Classical Heisenberg spins on the pyrochlore lattice, with J₁, J₂ and J₃′

The infinite pyrochlore lattice has sites (0,0,0), (1,1,0), (1,0,1), (0,1,1), repeated with periods (2,2,0), (2,0,2) and (0,2,2), with metric R² = x² + y² + z². Each site has a classical unit vector S in three dimensions, and H = Σ J Sᵢ·Sⱼ, counting each pair once, with couplings labelled by symmetry class.

class | R² | example | pairs per site
1 | 2 | (0,0,0) to (1,1,0) | 3
2 | 6 | (0,0,0) to (2,−1,1) | 6
3′ | 8 | (0,0,0) to (2,2,0), a site at its midpoint | 3

Bound the ground-state energy per site, E₀, for (J₁, J₂, J₃′) = (8, −2, 5), (−4, 1, 1), (−3, 1, −1) and (−6, −5, 4).

Decimal bounds are rounded outwards (lower ones down, upper ones up). The field that saturates the spins is rounded up, and gaps come from the printed bounds.

The Luttinger–Tisza method relaxes |S| = 1 on every site to ⟨|S|²⟩ = 1 on average. The energy is then a quadratic form in Fourier modes, so E₀ ≥ min λ(k), where λ is the lowest eigenvalue of Λ = ½ Σ J e^(ik·r), summed over the separations r from one sublattice to another. Here k·r = ux + vy + wz, and the sublattices are those of (0,0,0), (0,1,1), (1,0,1) and (1,1,0). The nonzero upper entries are
Λ₁₁ = J₃′(cos(2u+2v) + cos(2u+2w) + cos(2v+2w))
Λ₁₂ = J₁ cos(v+w) + J₂(cos(2u+v−w) + cos(2u−v+w))
Λ₁₃ = J₁ cos(u+w) + J₂(cos(u+2v−w) + cos(u−2v−w))
Λ₁₄ = J₁ cos(u+v) + J₂(cos(u−v+2w) + cos(u−v−2w))
Λ₂₂ = J₃′(cos(2u−2w) + cos(2u−2v) + cos(2v+2w))
Λ₂₃ = J₁ cos(u−v) + J₂(cos(u+v+2w) + cos(u+v−2w))
Λ₂₄ = J₁ cos(u−w) + J₂(cos(u+2v+w) + cos(u−2v+w))
Λ₃₃ = J₃′(cos(2u+2w) + cos(2u−2v) + cos(2v−2w))
Λ₃₄ = J₁ cos(v−w) + J₂(cos(2u+v+w) + cos(2u−v−w))
Λ₄₄ = J₃′(cos(2u+2v) + cos(2u−2w) + cos(2v−2w))

Symmetric points of the zone, with some exact eigenvalues, are:
k₁ = (0°, 0°, 0°): 3J₃′ − J₁ − 2J₂ (×3), 3J₁ + 6J₂ + 3J₃′
k₂ = (90°, 0°, 0°): J₁ − 2J₂ − J₃′ (×2), 2J₂ − J₁ − J₃′ (×2)
k₃ = (90°, 45°, 0°): J₁ − 2J₂ − J₃′ (×2), 2J₂ − J₁ − J₃′ (×2)
k₄ = (45°, 45°, 45°): −3J₃′, J₃′ − J₁ (×2), 2J₁ + J₃′

For (8, −2, 5), in terms of each class's mean C = ⟨Sᵢ·Sⱼ⟩, the energy per site is E = 24C₁ − 12C₂ + 15C₃′ ≥ −51. A squared sum of the spins a, b, c, … of a cluster is never negative, and averaging it over the cluster's symmetry images constrains these means. Brackets give the classes of its pairs. Elaborate squares can do better than simple ones, but are listed only where they match the best bound from λ.
On the 5-site cluster a (2,1,−1), b (0,0,0), c (1,1,0), d (2,2,0), e (0,1,1) [ac, ad, bc, be, cd, ce in class 1; ab, de in 2; ae, bd in 3′], L₁ = ⟨|a + b + c + d + e|²⟩ = 5 + 12C₁ + 4C₂ + 4C₃′ ≥ 0.
On the regular tetrahedron a (0,0,0), b (1,1,0), c (1,0,1), d (0,1,1) [all pairs in class 1], ⟨|a + b + c + d|²⟩ = 4 + 12C₁, so L₂ = 1 + 3C₁ ≥ 0.
On the tetrahedron a (1,1,0), b (3,3,0), c (0,1,1), d (2,0,2) [ac in 1; ad, cd in 2; ab in 3′; bc, bd in a further class 5, with R² = 14], L₃ = ⟨|2a + b + c − d|²⟩ = 7 + 4C₁ − 6C₂ + 4C₃′ ≥ 0. So E + 487/20 = (21/20)L₁ + (1/5)L₂ + (27/10)L₃ ≥ 0.
In floating point, λ = 11, −17, −17, −15 at the symmetric points. The least found is −19.2502, at k = (65°, 65°, 0°). A grid of N steps along each reciprocal period misses at most B(2π/N)²/8, where B sums bounds on Λ's second derivatives in those phases. With B = 72, the grids N = 8, 64, 8192 (refined only where needed, in interval arithmetic) have the least λ = −19.1860, −19.2492, −19.2502, and so prove E₀ ≥ −24.8, −19.336, −19.2503, in 4 s. The eigenvector there would need |S|² = (1.82, 0.18, 0.18, 1.82) on the sublattices.
Coplanar spins at azimuth k·r + φ on the site at r (one φ for each sublattice), with k = (0°, 90°, 0°), φ = (0°, 180°, 180°, 0°), all at polar angle 90° (as whenever none is given), have C = (−1/3, 1/3, −1/3) and E = −17. So −19.2503 ≤ E₀ ≤ −17. Relative to the size of the upper bound, the gaps were 200% (bonds), 43% (squares) and 13% (Luttinger–Tisza). The lower bound used only ⟨|S|²⟩ = 1, so it holds for every mode. The uniform mode has eigenvalue 27, so at magnetization M, E ≥ −19.2503 + 46.2503M², and a field h ≥ 92.51, which adds −hM, saturates the spins.

For (−4, 1, 1), E = −12C₁ + 6C₂ + 3C₃′ ≥ −21.
On a (2,1,−1), b (1,2,−1), c (0,0,0), d (1,1,0), e (2,2,0), f (1,0,1), g (0,1,1) [ab, ad, ae, bd, be, cd, cf, cg, de, df, dg, fg in 1; ac, af, bc, bg, ef, eg in 2; ag, bf, ce in 3′], ⟨|a + b + c − 3d + e + f + g|²⟩ = 15 − 24C₁ + 12C₂ + 6C₃′, so L₄ = 5 − 8C₁ + 4C₂ + 2C₃′ ≥ 0. So E + 15/2 = (3/2)L₄ ≥ 0.
Here λ = −3, −7, −7, −7 at the symmetric points. The least found is −15/2, at k = (75°, 30°, 15°).
Coplanar spins with k = (75.5°, 0°, 0°), φ = (0°, 0°, 0°, 0°) have C = (0.50025, −0.12462, −0.24975) and E ≤ −7.4999. So −15/2 ≤ E₀ ≤ −7.4999. The gaps were 180% (bonds) and 0.0013% (squares, at the level of rounding).

For (−3, 1, −1), E = −9C₁ + 6C₂ − 3C₃′ ≥ −18.
On the rectangle a (2,1,−1), b (0,0,0), c (2,2,0), d (0,1,1) [ac, bd in 1; ab, cd in 2; ad, bc in 3′], ⟨|c + d − a − b|²⟩ = 4 − 4C₁ + 4C₂ − 4C₃′, so L₅ = 1 − C₁ + C₂ − C₃′ ≥ 0.
On the sites of L₄, ⟨|a + b + c − 4d + e + f + g|²⟩ = 22 − 36C₁ + 12C₂ + 6C₃′, so L₆ = 11 − 18C₁ + 6C₂ + 3C₃′ ≥ 0.
On the regular tetrahedron a (0,0,0), b (2,2,0), c (2,0,2), d (0,2,2) [bc, bd, cd in a further class 3, with R² = 8; ab, ac, ad in 3′], ⟨|b + c + d − a|²⟩ = 4 − 6C₃′ + 6C₃, so 2 − 3C₃′ + 3C₃ ≥ 0. On the regular hexagon a (1,1,0), b (2,2,0), c (1,0,1), d (3,2,1), e (2,0,2), f (3,1,2) [ab, ac, bd, ce, df, ef in 1; ad, ae, bc, bf, cf, de in 2; af, be, cd in 3], ⟨|a − b − c + d + e − f|²⟩ = 6 − 12C₁ + 12C₂ − 6C₃, so 1 − 2C₁ + 2C₂ − C₃ ≥ 0. Adding these two with weights 1 and 3 cancels C₃ and leaves L₇ = 5 − 6C₁ + 6C₂ − 3C₃′ ≥ 0. So E + 7 = 3L₅ + (1/4)L₆ + (1/4)L₇ ≥ 0.
Here λ = −6, −4, −4, −7 at the symmetric points. The least found is −7, at k₄. The eigenvector at (45°, 45°, 45°) would need |S|² = (0, 4/3, 4/3, 4/3) on the sublattices.
Collinear spins with k = (90°, 90°, 90°), φ = (0°, 180°, 180°, 180°) have C = (1, 1, 1) and E = −6. Coplanar spins with k = (45°, 45°, 45°), φ = (0°, 180°, 180°, 180°) and polar angles (0°, 60°, 60°, 60°) have C = (3/4, 3/8, 5/8) and E = −51/8. Noncoplanar spins, optimized in the 32-site cell with periods (4,4,0), (4,0,4), (0,4,4) (directions not listed), have C = (0.65825, 0, 0.33333) and E ≤ −6.9242. So −7 ≤ E₀ ≤ −6.9242. The gaps were 160% (bonds) and 1.1% (squares).

For (−6, −5, 4), E = −18C₁ − 30C₂ + 12C₃′ ≥ −60.
On the sites of L₅, ⟨|a − b − c + d|²⟩ = 4 − 4C₁ − 4C₂ + 4C₃′, so L₈ = 1 − C₁ − C₂ + C₃′ ≥ 0. So E + 36 = 12L₈ + 6(1 − C₁) + 18(1 − C₂) ≥ 0.
Here λ = −36, −8, −8, −12 at the symmetric points. The least found is −36, at k₁.
Collinear spins with k = (0°, 0°, 0°), φ = (0°, 0°, 0°, 0°) have C = (1, 1, 1) and E = −36. So E₀ = −36. The gaps were 67% (bonds) and 0 (squares).